Anticommuting sets for the XY model in a field on a tetrahedron

Each site has a spin ½ with Pauli matrices X, Y, Z, and a string is a product of these. Enclose the lowest eigenvalue E₀ of
  (a) H = −X₁X₂ − X₁X₃ − X₁X₄ − X₂X₃ − X₂X₄ − X₃X₄ − Y₁Y₂ − Y₁Y₃ − Y₁Y₄ − Y₂Y₃ − Y₂Y₄ − Y₃Y₄ − 3Z₁ − 3Z₂ − 3Z₃ − 3Z₄
  (b) H = −X₁X₂ − X₁X₃ − X₁X₄ − X₂X₃ − X₂X₄ − X₃X₄ − 2Y₁Y₂ − 2Y₁Y₃ − 2Y₁Y₄ − 2Y₂Y₃ − 2Y₂Y₄ − 2Y₃Y₄ − 3Z₁ − 3Z₂ − 3Z₃ − 3Z₄

Bounds are rounded outwards (lower ones down, upper ones up). Percentages come from the rounded numbers as printed.

(a) Giving each term its own lowest eigenvalue, E₀ ≥ −24. These terms anticommute:
  X₁X₂ with Y₁Y₃, Y₁Y₄, Y₂Y₃, Y₂Y₄, Z₁, Z₂
  X₁X₃ with Y₁Y₂, Y₁Y₄, Y₂Y₃, Y₃Y₄, Z₁, Z₃
  X₁X₄ with Y₁Y₂, Y₁Y₃, Y₂Y₄, Y₃Y₄, Z₁, Z₄
  X₂X₃ with Y₁Y₂, Y₁Y₃, Y₂Y₄, Y₃Y₄, Z₂, Z₃
  X₂X₄ with Y₁Y₂, Y₁Y₄, Y₂Y₃, Y₃Y₄, Z₂, Z₄
  X₃X₄ with Y₁Y₃, Y₁Y₄, Y₂Y₃, Y₂Y₄, Z₃, Z₄
  Y₁Y₂ with Z₁, Z₂
  Y₁Y₃ with Z₁, Z₃
  Y₁Y₄ with Z₁, Z₄
  Y₂Y₃ with Z₂, Z₃
  Y₂Y₄ with Z₂, Z₄
  Y₃Y₄ with Z₃, Z₄
A sum Σ aP of mutually anticommuting strings squares to Σ a², so it is at least −√(Σ a²). Splitting the terms into such groups,
  −3Z₁ − X₁X₂ − Y₁Y₃ ≥ −√(9 + 1 + 1) = −√11
  −3Z₂ − Y₁Y₂ − X₂X₃ ≥ −√(9 + 1 + 1) = −√11
  −X₁X₃ − 3Z₃ − Y₂Y₃ ≥ −√(1 + 9 + 1) = −√11
  −X₁X₄ − Y₃Y₄ ≥ −√(1 + 1) = −√2
  −X₂X₄ − 3Z₄ − Y₁Y₄ ≥ −√(1 + 9 + 1) = −√11
  −X₃X₄ − Y₂Y₄ ≥ −√(1 + 1) = −√2
and E₀ ≥ −2√2 − 4√11 ≥ −16.0950.

Putting a = ⟨P⟩ gives Σ⟨P⟩² ≤ 1 on any such set. These inequalities can be added with weights, even where the sets overlap. The weighted sets
  1 × {X₂X₃, Y₁Y₂, Z₂}
  1 × {X₁X₂, Y₁Y₃, Z₁}
  1 × {X₂X₃, Y₁Y₃, Z₃}
  1 × {X₁X₄, Y₁Y₂, Z₁}
  2 × {X₂X₄, Y₂Y₃, Z₂}
  1 × {X₁X₂, Y₁Y₄, Z₁}
  1 × {X₃X₄, Y₁Y₄, Z₄}
  1 × {X₁X₄, Y₂Y₄, Z₄}
  1 × {X₃X₄, Y₂Y₄, Z₄}
  2 × {X₁X₃, Y₃Y₄, Z₃}
add up to 2⟨X₁X₂⟩² + 2⟨X₁X₃⟩² + 2⟨X₁X₄⟩² + 2⟨X₂X₃⟩² + 2⟨X₂X₄⟩² + 2⟨X₃X₄⟩² + 2⟨Y₁Y₂⟩² + 2⟨Y₁Y₃⟩² + 2⟨Y₁Y₄⟩² + 2⟨Y₂Y₃⟩² + 2⟨Y₂Y₄⟩² + 2⟨Y₃Y₄⟩² + 3⟨Z₁⟩² + 3⟨Z₂⟩² + 3⟨Z₃⟩² + 3⟨Z₄⟩² ≤ 12. By Cauchy–Schwarz, with each squared coupling divided by its coefficient in that sum,
  ⟨H⟩² ≤ 12·(1/2 + 1/2 + 1/2 + 1/2 + 1/2 + 1/2 + 1/2 + 1/2 + 1/2 + 1/2 + 1/2 + 1/2 + 9/3 + 9/3 + 9/3 + 9/3) = 216,
so E₀ ≥ −6√6 ≥ −14.6970.

For an upper bound, take the state with Z₁ = Z₂ = Z₃ = Z₄ = 1. Only products of the fixed strings have nonzero means, so ⟨X₁X₂⟩ = ⟨X₁X₃⟩ = ⟨X₁X₄⟩ = ⟨X₂X₃⟩ = ⟨X₂X₄⟩ = ⟨X₃X₄⟩ = ⟨Y₁Y₂⟩ = ⟨Y₁Y₃⟩ = ⟨Y₁Y₄⟩ = ⟨Y₂Y₃⟩ = ⟨Y₂Y₄⟩ = ⟨Y₃Y₄⟩ = 0. This gives ⟨H⟩ = −3 − 3 − 3 − 3 = −12.

Hence −14.6970 ≤ E₀ ≤ −12, a gap of 22% of the trial energy's depth below the spectrum's mean (at 0). Numerically (uncertified) E₀ ≈ −12.0000, so the lower bound has all of the slack.

(b) Term by term, E₀ ≥ −30. Grouping the terms,
  −3Z₁ − X₁X₂ − 2Y₁Y₃ ≥ −√(9 + 1 + 4) = −√14
  −3Z₂ − X₂X₃ − 2Y₂Y₄ ≥ −√(9 + 1 + 4) = −√14
  −2Y₁Y₂ − X₁X₄ ≥ −√(4 + 1) = −√5
  −X₁X₃ − 2Y₁Y₄ ≥ −√(1 + 4) = −√5
  −3Z₃ − 2Y₂Y₃ − X₃X₄ ≥ −√(9 + 4 + 1) = −√14
  −X₂X₄ − 3Z₄ − 2Y₃Y₄ ≥ −√(1 + 9 + 4) = −√14
and E₀ ≥ −2√5 − 4√14 ≥ −19.4388.

The weighted sets
  1 × {X₂X₃, Y₁Y₂, Z₂}
  1 × {X₁X₂, Y₁Y₃, Z₁}
  1 × {X₂X₃, Y₁Y₃, Z₃}
  1 × {X₁X₄, Y₁Y₂, Z₁}
  2 × {X₂X₄, Y₂Y₃, Z₂}
  1 × {X₁X₂, Y₁Y₄, Z₁}
  1 × {X₃X₄, Y₁Y₄, Z₄}
  1 × {X₁X₄, Y₂Y₄, Z₄}
  1 × {X₃X₄, Y₂Y₄, Z₄}
  2 × {X₁X₃, Y₃Y₄, Z₃}
add up to 2⟨X₁X₂⟩² + 2⟨X₁X₃⟩² + 2⟨X₁X₄⟩² + 2⟨X₂X₃⟩² + 2⟨X₂X₄⟩² + 2⟨X₃X₄⟩² + 2⟨Y₁Y₂⟩² + 2⟨Y₁Y₃⟩² + 2⟨Y₁Y₄⟩² + 2⟨Y₂Y₃⟩² + 2⟨Y₂Y₄⟩² + 2⟨Y₃Y₄⟩² + 3⟨Z₁⟩² + 3⟨Z₂⟩² + 3⟨Z₃⟩² + 3⟨Z₄⟩² ≤ 12. By Cauchy–Schwarz,
  ⟨H⟩² ≤ 12·(1/2 + 1/2 + 1/2 + 1/2 + 1/2 + 1/2 + 4/2 + 4/2 + 4/2 + 4/2 + 4/2 + 4/2 + 9/3 + 9/3 + 9/3 + 9/3) = 324,
so E₀ ≥ −18.

For an upper bound, take these blocks side by side (unnormalized, with Z = 1 on ↑):
  5|↑⟩ − 3i|↓⟩ on site 1, with ⟨X₁⟩ = 0, ⟨Y₁⟩ = −15/17, ⟨Z₁⟩ = 8/17
  6|↑↑↑⟩ − 4i|↑↑↓⟩ − 4i|↑↓↑⟩ − 2|↑↓↓⟩ − 4i|↓↑↑⟩ − 2|↓↑↓⟩ − 2|↓↓↑⟩ + i|↓↓↓⟩ on sites 2, 3 and 4, with ⟨X₂⟩ = ⟨X₃⟩ = ⟨X₄⟩ = 0, ⟨Y₂⟩ = ⟨Y₃⟩ = ⟨Y₄⟩ = −84/97, ⟨Z₂⟩ = ⟨Z₃⟩ = ⟨Z₄⟩ = 47/97, ⟨X₂X₃⟩ = ⟨X₂X₄⟩ = ⟨X₃X₄⟩ = 8/97, ⟨Y₂Y₃⟩ = ⟨Y₂Y₄⟩ = ⟨Y₃Y₄⟩ = 72/97
A term's mean is the product of its parts' means in the blocks. This gives ⟨H⟩ = −8/97 − 8/97 − 8/97 − 2·(−15/17)·(−84/97) − 2·(−15/17)·(−84/97) − 2·(−15/17)·(−84/97) − 2·(72/97) − 2·(72/97) − 2·(72/97) − 3·(8/17) − 3·(47/97) − 3·(47/97) − 3·(47/97) ≤ −15.0582.

Hence −18 ≤ E₀ ≤ −15.0582, a gap of 20% of the trial energy's depth below the spectrum's mean (at 0). Numerically E₀ ≈ −15.7082, so the lower bound has 78% of the slack. In the numerical ground state the sets have Σ⟨P⟩² ≈ 0.80, 0.80, 0.80, 0.80, 0.80, 0.80, 0.80, 0.80, 0.80, 0.80. Equality in the bound would need, among other things, ⟨Z₁⟩ ≈ 0.67, ⟨Z₂⟩ ≈ 0.67 and ⟨Z₃⟩ ≈ 0.67, where that state has 0.45, 0.45 and 0.45.